Vibrational levels v = 0 to 3 of ⁴⁴Ca²⁸Si

The ³Σ⁻ state of ⁴⁴Ca²⁸Si, not rotating and with electron spin ignored, is modelled in cm⁻¹ on the whole line by

H = −1.42 d²/dx² + V, V = 12330y² + 500y³ − 600y⁴ − 100y⁵ + 1500y⁶, y = 1 − e⁻ˣ < 1.

Here x = 1.2(r − 2.789) for a bond length r in Å, and the reduced mass 17.096 u gives the kinetic coefficient K = 1.42. V was fitted to B3LYP/def2-TZVPP energies from 2.48 to 3.28 Å (rms error 0.7 cm⁻¹ about its unrounded minimum) and made to keep a single well outside that range; the rounded numbers define H.

Enclose the eigenvalues E₀ < … < E₃. Could a single Morse curve have these 4 levels? All claims are about this model, not about experiment.

Bounds, including derived ones and any figure marked "at least", are rounded outwards (lower ones down, upper ones up). Unless stated otherwise, widths and differences come from the printed numbers.

A lower bound on E₃ from a trial function needs one on E₄ first. The Morse curve M = 12140(y + 0.003)² − 6 lies under V, since V − M ≈ 5.891 − 72.84y + 190y² + 500y³ − 600y⁴ − 100y⁵ + 1500y⁶ is never negative for y ≤ 1 (Sturm's theorem). Its levels, 263.381(v + ½) − 1.42(v + ½)² − 6, are lower bounds by the min–max principle: E₀ ≥ 125.3, E₁ ≥ 385.8, E₂ ≥ 643.5, E₃ ≥ 898.4 and E₄ ≥ 1150.4.

As trial functions take φ_v = exp(−(92.68 − v)x − 93.1e⁻ˣ) L_v^(185.36 − 2v)(186.2e⁻ˣ), with L a Laguerre polynomial. They are the eigenfunctions of a Morse curve close to 12308(y + 0.000859)², and their mean energies ε and variances σ² are rational. Kato's inequalities, ε − σ²/(β − ε) ≤ E_v ≤ ε + σ²/(ε − α) for E_(v−1) ≤ α < ε < β ≤ E_(v+1), pass each level's best bound so far to its neighbour. Going down, the first step is 908.76870 − 6.9732/(1150.4 − 908.76870) for E₃. Going up from E₀ ≤ 131.9335, the first step is 393.70601 + 2.150/261.77251 for E₁.

v | ε | σ² | lower | upper
0 | 131.93349 | 1.160 | 131.9290 | 131.9335
1 | 393.70601 | 2.150 | 393.6977 | 393.7143
2 | 652.64286 | 2.7891 | 652.6319 | 652.6537
3 | 908.76870 | 6.9732 | 908.7398 | 908.7960

Lehmann's method uses all functions at once: if (H − λ)(H − 1150.4) is negative on a j-dimensional space, at least j levels lie between λ and 1150.4, and as at most 4 lie below that, E_(4−j) > λ. Take exp(−(89.68 + k)x − 93.1e⁻ˣ) for k = 0, …, N − 1, which span φ₀ to φ₃ at N = 4. With Ritz values from above, the widths, in parts per million of the fundamental (261.8 cm⁻¹), are as follows. The first row is the table above, and the others are taken before rounding. Only the first row's time includes optimizing the exponents.

functions | E₀ | E₁ | E₂ | E₃ | time
one each | 17 | 63 | 83 | 210 | 500 ms
N = 4 | 0.26 | 4.8 | 18 | 110 | 8 ms
N = 8 | <0.001 | <0.001 | 0.0054 | 0.036 | 9 ms
N = 12 | <0.001 | <0.001 | <0.001 | <0.001 | 10 ms

Combining the same 4 functions divides the width by 65 for E₀, and by 1.9 for E₃. For v = 1, ε is provably below E_v (by 0.0012), so the mean alone would have been a false upper bound. The best of these enclosures for ⁴⁴Ca²⁸Si, rounded outwards, are:

v | E_v | E_v − 2E_(v−1) + E_(v−2)
0 | [131.92973, 131.92974] | –
1 | [393.70717, 393.70718] | –
2 | [652.64078, 652.64079] | [−2.84385, −2.84381]
3 | [908.75595, 908.75596] | [−2.81846, −2.81842]

A Morse spectrum has equal second differences, so these levels are not one. Extrapolating it from the lowest three gives 3E₂ − 3E₁ + E₀ for v = 3. That lies in [908.73053, 908.73060], and is too low by at least 0.025 cm⁻¹.

Gaps and ratios use the printed bounds unless stated. Intermediate decimals and uncertified values are each rounded from full precision.